From density inequalities to an energy bound: U⁷⁵⁺

U⁷⁵⁺ (chlorine-like uranium) has 17 electrons and a fixed nucleus, with H = Σᵢ(−½∇ᵢ² − 92/rᵢ) + W (continuum, nonrelativistic, atomic units), where W sums 1/rᵢⱼ over 136 pairs. A state with density ρ has kinetic energy T ≥ K∫ρ^(5/3) with K = 2.235 (Lieb–Thirring, with Frank, Hundertmark, Jex and Nam's constant), and ⟨W⟩ ≥ D(ρ) − C∫ρ^(4/3) with C = 1.68 (Lieb–Oxford), where D is the Hartree energy. Use them to bound U⁷⁵⁺'s lowest energy E.

Bounds are rounded outwards (lower ones down, upper ones up). Gaps and percentages come from the printed numbers.

The Hartree–Fock determinant [Ne] 3s² 3p⁵ ²P° gives E ≤ −18743. It has T = 18743 against K∫ρ^(5/3) = 13586, and a repulsion 196 below its Hartree energy against the allowance C∫ρ^(4/3) = 418 (ρ spherically averaged). So Lieb–Thirring gives away 5157, or 28% of T, and Lieb–Oxford 222.

Without W, Lieb–Thirring gives E ≥ −1.471 × 92² × 17^(1/3) ≥ −32014, where the exact shells give −92²(2/2 + 8/8 + 7/18) ≥ −20220. To keep W, use D(ρ) ≥ ∫Vρ − D(σ), which drops D(ρ − σ) ≥ 0. Here σ is a sum of Gaussians of charges q and radii a, with the potential V = Σq erf(r/a)/r. Then E ≥ 17μ − D(σ) + ∫min[Kρ^(5/3) − Cρ^(4/3) − (92/r − V + μ)ρ], minimized over ρ at each point. With (q, a) = (0.16, 0.0018), (1, 0.0082), (3.8, 0.025), (12, 0.066) and μ = −470, E ≥ −30193. That is still 9973 below the bare shells.

Instead, apply Lieb–Thirring only to a share ε of T, just to tame the concave term, and keep the rest exact. As f(ρ) = εKρ^(5/3) − Cρ^(4/3) ≥ −C²ρ/(4εK), that costs about εT + 17C²/(4εK) = 18743ε + 5.37/ε, which suggests ε ≈ 0.017. The full bound is best at ε = 0.017, which leaves 17 electrons in h = −0.4915∇² − 92/r + V − C²/(0.068K), a shift of about 18.6. Then (q, a) = (1.3, 0.0095), (6.5, 0.04), (9.1, 0.12) gives D(σ) ≤ 1638.2 (the unrounded sum of self-energies near 71.0, 421, 275 and cross terms near 232, 111, 528) and, per electron, the lower bounds 1s² −3977.8, 2s² −888.9, 2p⁶ −869.3, 3s² −376.6, 3p⁵ −369.0, so E ≥ −17547.4 − 1638.2 ≥ −19186.

A better line under f is a tangent to its convex envelope g, taken at the local value of σ: f(ρ) ≥ g(σ) + g′(σ)(ρ − σ). For ε = 0.022, g = f above ρ = (C/(2εK))³ = 4986, where the determinant has about 5.6 electrons. Now h = −0.489∇² − 92/r + V + g′(σ), with (q, a) = (0.15, 0.0048), (1.2, 0.011), (6.4, 0.04), (9.2, 0.12). The tables give its terms at a few radii (adding V's parts as rounded), and then its filled levels beside the unscreened ones.

r | σ | V | g′(σ)
0.01 | 91800 | 15 + 96 + 177 + 86 = 374 | 65.7
0.02 | 20900 | 7 + 59 + 167 + 86 = 319 | 0.478
0.05 | 4570 | 3 + 24 + 118 + 82 = 227 | −14.4
0.1 | 512 | 1 + 12 + 64 + 70 = 147 | −14.4
0.2 | 59.4 | 0.7 + 6.0 + 32.0 + 45.2 = 83.9 | −14.4

subshell | electrons | −92²/(1.956n²) | determinant's orbital energy | level ≥
1s | 2 | −4327 | −3955 | −3934.3
2s | 2 | −1082 | −879 | −883.8
2p | 6 | −1082 | −859 | −867.1
3s | 2 | −481 | −362 | −372.6
3p | 5 | −481 | −354 | −365.8

With D(σ) ≤ 1638.3 (the unrounded sum of self-energies near 1.87, 52.2, 409, 281 and cross terms near 16.9, 26.9, 13.0, 209, 103, 525) and ∫[σg′(σ) − g(σ)] ≤ 83.4, E ≥ −17413.0 − 1638.3 − 83.4 ≥ −19135. Other shares, with σ refitted, give:

ε | constant shift: E ≥ | tangent: E ≥ | gain
0.005 | −19715 | −19715 | none
0.01 | −19272 | −19267 | 5
0.04 | −19455 | −19190 | 265
0.09 | −20442 | −19455 | 987

Evaluating each step in the determinant splits the gap (uncertified):

step | constant, ε = 0.017 | tangent, ε = 0.022
Lieb–Oxford | 222.0 | 222.0
Lieb–Thirring on εT | 87.7 | 113.5
replacing f by a line | 128.8 | 53.4
D(ρ − σ) | 0.4 | 0.2
the rest (orbital relaxation, mesh and rounding) | 4.1 | 2.9

The pointwise, constant and tangent bounds miss the determinant by 61%, 2.4% and 2.1% of its energy. In the last, Lieb–Oxford causes 57% of the gap. The bound −19135 closes 73% of the bare shells' gap. Onsager's smearing, which needs no share of T, gives the best bound, E ≥ −18920. The pointwise, constant and tangent bounds took 0.4, 0.5 and 3 seconds, but the constant one started from the σ of Onsager's bound, which took 1.